How low can the lattice energy of rigid-ion Ga₂O₂Se be, over all crystal structures?

Ions are modelled as classical hard spheres with central point charges: Ga³⁺ of radius 0.6 Å, O²⁻ of radius 1.4 Å and Se²⁻ of radius 2 Å. Two ions that don't overlap have the energy Z_i Z_j/r, with r in Å, so the unit is e²/(4πε₀ Å), about 14.4 eV. The radii only define a model, which needn't reproduce a real compound. Bound E₀, the infimum of the Ewald energy per formula unit over all periodic arrangements with the composition Ga₂O₂Se, at any density and with any cell.

Bounds are rounded outwards (lower ones down, upper ones up), and the separate crystals' energies up. Gaps come from the printed bounds, as does the final percentage saved, which is rounded up.

Onsager spreads each charge over its ion's surface. By Newton's theorem no pair energy changes, and the total with the self-energies Z²/(2R) is a nonnegative field energy. So E₀ ≥ −(18/0.6 + 8/1.4 + 4/2)/2 ≈ −(30 + 5.7143 + 2)/2 ≥ −18.86. Shells of like sign may overlap, since that only lowers their repulsion. So the cations' shells can grow by δ if the anions' shrink by δ. The best δ solves 18/(0.6 + δ)² = 8/(1.4 − δ)² + 4/(2 − δ)², and δ = 0.56 gives E₀ ≥ −(18/1.16 + 8/0.84 + 4/1.44)/2 ≈ −(15.5172 + 9.5238 + 2.7778)/2 ≥ −13.91.

The contact distances are Ga–Ga 1.2, Ga–O 2, Ga–Se 2.6, O–O 2.8, O–Se 3.4, Se–Se 4, and the radius ratios are 0.43 and 0.30. Each structure type (or its antitype) below has its free parameters tuned within a range and is shrunk until ions touch. Only the nearest shells are listed.
type | O around Ga | Se around Ga | touching, to 0.5% | volume (Å³) | E, at most
La₂O₂S (c/a = 1.64) | 1 at 2.00, 3 at 2.35 | 3 at 3.11, 6 at 5.06–5.07 | Ga–O, O–O, O–Se, Se–Se | 91.4 | −10.280
The first is P-3m1 with a = 4.005 and c/a = 1.643, Ga at (1/3, 2/3, 0.316), O at (1/3, 2/3, 0.62), Se at (0, 0, 0). Separate crystals, (2/3) Ga₂O₃ (corundum type, −12.260 each) + (1/3) Ga₂Se₃ (corundum type, −8.945 each), give −11.155, which is lower.
The La₂O₂S type lies 3.63 above the better smearing bound. No shells overlap in it, so all of that is field energy.

More generally, replace each pair energy by a smooth h_ij(r) that is no larger beyond contact. If the matrix of Fourier transforms ĥ_ij(k) is positive semidefinite, the sum of h over all pairs and self-pairs is a sum of squares over k, so E₀ ≥ −[2h_GaGa(0) + 2h_OO(0) + h_SeSe(0)]/2. A semidefinite program takes h_ij as a Gaussian-smoothed pair energy plus a polynomial in r² times a Gaussian, and interval arithmetic verifies it. Its dual is the relaxed optimum, a set of neighbour shells (uncertified, and counted only above 0.02 neighbours) that no crystal need have. Gaps are relative to the best lattice energy found.
method | O touching Ga | Se touching Ga | h_GaGa(0), h_OO(0), h_SeSe(0) | lower bound | gap | seconds (per Gaussian width)
ionic radii | – | – | 15.000, 2.857, 2.000 | −18.86 | 69% | –
shifted radii | – | – | 7.759, 4.762, 2.778 | −13.91 | 25% | –
degree 3 | 4.65 | 3.4 | 6.035, 4.702, 3.150 | −12.32 | 10% | 1.4
degree 7 | 4.27 | 1.72 | 5.782, 4.657, 2.767 | −11.823 | 6.0% | 1.7
degree 15 | 4.21 | 1.61 | 5.7572, 4.6532, 2.7315 | −11.777 | 5.6% | 3.2
degree 23 | 4.21 | 1.61 | 5.7570, 4.6529, 2.7304 | −11.776 | 5.6% | 7.5
So −11.776 ≤ E₀ ≤ −11.155.

nearest shells | relaxed optimum | La₂O₂S type
Ga around Ga | 12 at 3.47, 1.69 at 4.28 | 3 at 3.35, 6 at 4.00
O around Ga | 4.21 at 2.00, 10.6 at 3.74 | 1 at 2.00, 3 at 2.35
Se around Ga | 1.61 at 2.60, 3.18 at 4.37 | 3 at 3.11, 6 at 5.06–5.07
O around O | 10.1 at 2.80, 8.63 at 4.22 | 3 at 2.80, 6 at 4.00
Se around O | 4.02 at 3.40, 2.14 at 4.86 | 3 at 3.41, 3 at 4.69
Se around Se | 3.15 at 5.51, 17.7 at 8.03 | 6 at 4.00, 2 at 6.58
Without the hard cores between like charges, the bound falls to −12.46, and the optimum has O–O pairs at 2.22 and O–Se pairs at 2.95.

So forming Ga₂O₂Se from the separate crystals above can save at most 5.6% of their lattice energy.